A spin-1 Coulomb problem with Weyl spin–orbit coupling

In effective atomic units, H = ½p² + 2S·p − 1/r, with spin-1 matrices S. Enclose E, the lowest level with total angular momentum J = 2, in the 3D continuum.

Bounds are rounded outwards (lower ones down, upper ones up), and each ε up to which W ≥ 0 is proved is rounded down. Gaps and percentages come from the printed numbers.

Without the attraction, H₀ has the lowest band ½p² − √((2p_x)² + (2p_y)² + (2p_z)²). Its minimum is at |p| = 2, where the energy is E₀ = −2²/2 = −2.

Absorbing the coupling into a matrix gauge field costs at most (4 + 4)/2, so the diamagnetic inequality gives E ≥ −0.5 − 4 = −4.5. Giving 0.1p² to the attraction puts its lowest level in this sector, n = 2, at −0.125/0.2. Then the band of H₀ − 0.1p² starts at −2²/1.6 = −2.5. Together, E ≥ −3.1250. From above, the trial function r e^(−λr) with nℓ = 2p has ⟨H⟩ = 0.5λ² − 0.5λ, and λ = 0.5 gives E ≤ −0.125.

To prove E ≥ ε, show that H − ε has no negative eigenvalue. For a share t of the kinetic energy, write H − ε = [t(p² + λ²)/2 − 1/r] + W. The bracket is diagonal in the Sturmians, which are Coulomb functions with the common exponent λ and ⟨1/r⟩ = 1, here times i^ℓ. Its entries are tλn − 1, with n = radial nodes + ℓ + 1, so only the first few are negative. If W ≥ 0, then W ≥ WP(PWP)⁻¹PW for any projector P (Aronszajn), and with P on a few Sturmians that leaves a finite matrix. For one function φ, with w = ⟨s, Wφ⟩ on each Sturmian s, the determinant changes sign, so that one negative eigenvalue is lifted, if ⟨φ, Wφ⟩ + Σw²/(tλn − 1) < 0. Sturmians left out of a table have w = 0.

Take t = 0.16, λ = 2.5 and ε = −2.89. Then the band of H₀ − 0.08p² starts at −2²/1.68 = −50/21. That is at least ε + tλ²/2 = −2.39, so W ≥ 0. For the single Sturmian φ with nℓ = 2p,
  Wφ = [4.2/r − 0.235 + 2S·p]φ.
The table has each operator's element between s and φ at λ = 1. By scaling, w is their sum with the weights −0.235/2.5 = −0.094 and 2, plus 4.2 for s = φ.
s (nℓ) | overlap | S·p | w | tλn − 1 | w²/(tλn − 1)
2p | 2 | 0 | 4.012 | −0.2 | −80.48
3p | −1 | 0 | 0.09400 | 0.2 | 0.04418
3d | 0 | −√3 | −3.464 | 0.2 | 60.00
The last column and ⟨φ, Wφ⟩ = 4.012 add up to −16 < 0. That lifts the bracket's only negative entry, so E ≥ −2.89.

A mixture φ = Σ c·s does better, at t = 0.14, λ = 2.5 and ε = −2.79. Then the band of H₀ − 0.07p² starts at −2²/1.72 = −100/43. That covers ε + tλ²/2 = −2.3525. With ⟨X⟩ for ⟨s, Xφ⟩ at λ = 2.5,
  w = ⟨s, Wφ⟩ = 2.15·n·c − 0.335⟨1⟩ + 2⟨S·p⟩.
s (nℓ) | c | ⟨1⟩ | ⟨S·p⟩ | w | tλn − 1 | w²/(tλn − 1)
2p | 4 | 3.200 | −3.464 | 9.200 | −0.3 | −282.1
3p | 0 | −1.600 | 0 | 0.5360 | 0.05 | 5.746
3d | 2 | 2.400 | −6.928 | −1.760 | 0.05 | 61.95
4p | 0 | 0 | 1.095 | 2.190 | 0.4 | 11.99
4d | 0 | −0.9798 | 0 | 0.3282 | 0.4 | 0.27
4f | 0 | 0 | −4.099 | −8.198 | 0.4 | 168.0
Here Σ cw = 33.28 and the last column sums to −34.14. Their total is negative, so E ≥ −2.79.

Now P takes all Sturmians with n ≤ N. The upper bound is Rayleigh–Ritz's in the same shells, with its own λ, and both are checked in interval arithmetic.
N | functions | λ | t | lower | upper | gap/binding | seconds, given λ
2 | 1 | 2.4 | 0.163 | −2.86 | −0.1 | 4.4 | 0.009
3 | 3 | 2.3 | 0.153 | −2.77 | −1.68 | 1.7 | 0.009
4 | 6 | 2.3 | 0.14 | −2.696 | −2.50 | 0.31 | 0.008
6 | 12 | 2.3 | 0.13 | −2.648 | −2.612 | 0.057 | 0.008
8 | 18 | 2.3 | 0.128 | −2.6362 | −2.6299 | 0.0099 | 0.01
11 | 27 | 2.3 | 0.128 | −2.63377 | −2.63335 | 6.6e-4 | 0.01
15 | 39 | 2.3 | 0.128 | −2.6336029 | −2.6335938 | 1.4e-5 | 0.01
21 | 57 | 2.3 | 0.12 | −2.633599351 | −2.633599318 | 5.2e-8 | 0.01
The binding energy obeys 0.633599318 ≤ E₀ − E ≤ 0.633599351, and relative gaps use its lower end. The earlier lower bounds fall short of the best upper one by 295% (diamagnetic inequality), 78% (shared kinetic energy), 40% (one-function projection) and 25% (mixture).

Perturbation theory from −1/8 adds −6 (ℓ = 2) at second order. Its total, −6.13, is below the best lower bound by 552% of the binding energy.

At N = 15 and λ = 2.3, a small t leaves more Sturmians with tλn < 1, and a large t makes W ≥ 0 fail sooner:
t | 1/(tλ) | W ≥ 0 is proved up to ε = | lower
0.01 | 43.5 | −2.0467 | none found
0.03 | 14.5 | −2.1413 | −2.63453
0.07 | 6.21 | −2.3357 | −2.633626
0.128 | 3.40 | −2.6322 | −2.6336029
0.25 | 1.74 | −3.3280 | −3.329

The best Ritz function's moments (uncertified), with the first trial's in brackets, are ⟨1/r⟩ ≈ 0.783 (0.250), ⟨r⟩ ≈ 1.50 (5.00) and ⟨S·p⟩ ≈ −2.24 (0). The weights of ℓ = 1, 2 and 3 are 0.3288, 0.4924 and 0.1788.

Other levels, bounded the same way:
sector | level | lower | upper | level − E ≥ | ≤
J = 1 | 1 | −3.18257 | −3.18254 | −0.54898 | −0.54894
J = 3 | 1 | −2.45073 | −2.45072 | 0.18286 | 0.18288

The sector's lowest level of H + gS·p is concave in g, and its slope is the mean ⟨S·p⟩. So the chords between lower bounds at ±g and E ≤ −2.633599318 enclose that mean.
g | lower at g | lower at −g | mean ≥ | ≤
0.6 | −4.154964594 | −1.463582103 | −2.54 | −1.95
0.06 | −2.769896482 | −2.500816144 | −2.272 | −2.213
0.006 | −2.647070908 | −2.620162932 | −2.2453 | −2.2393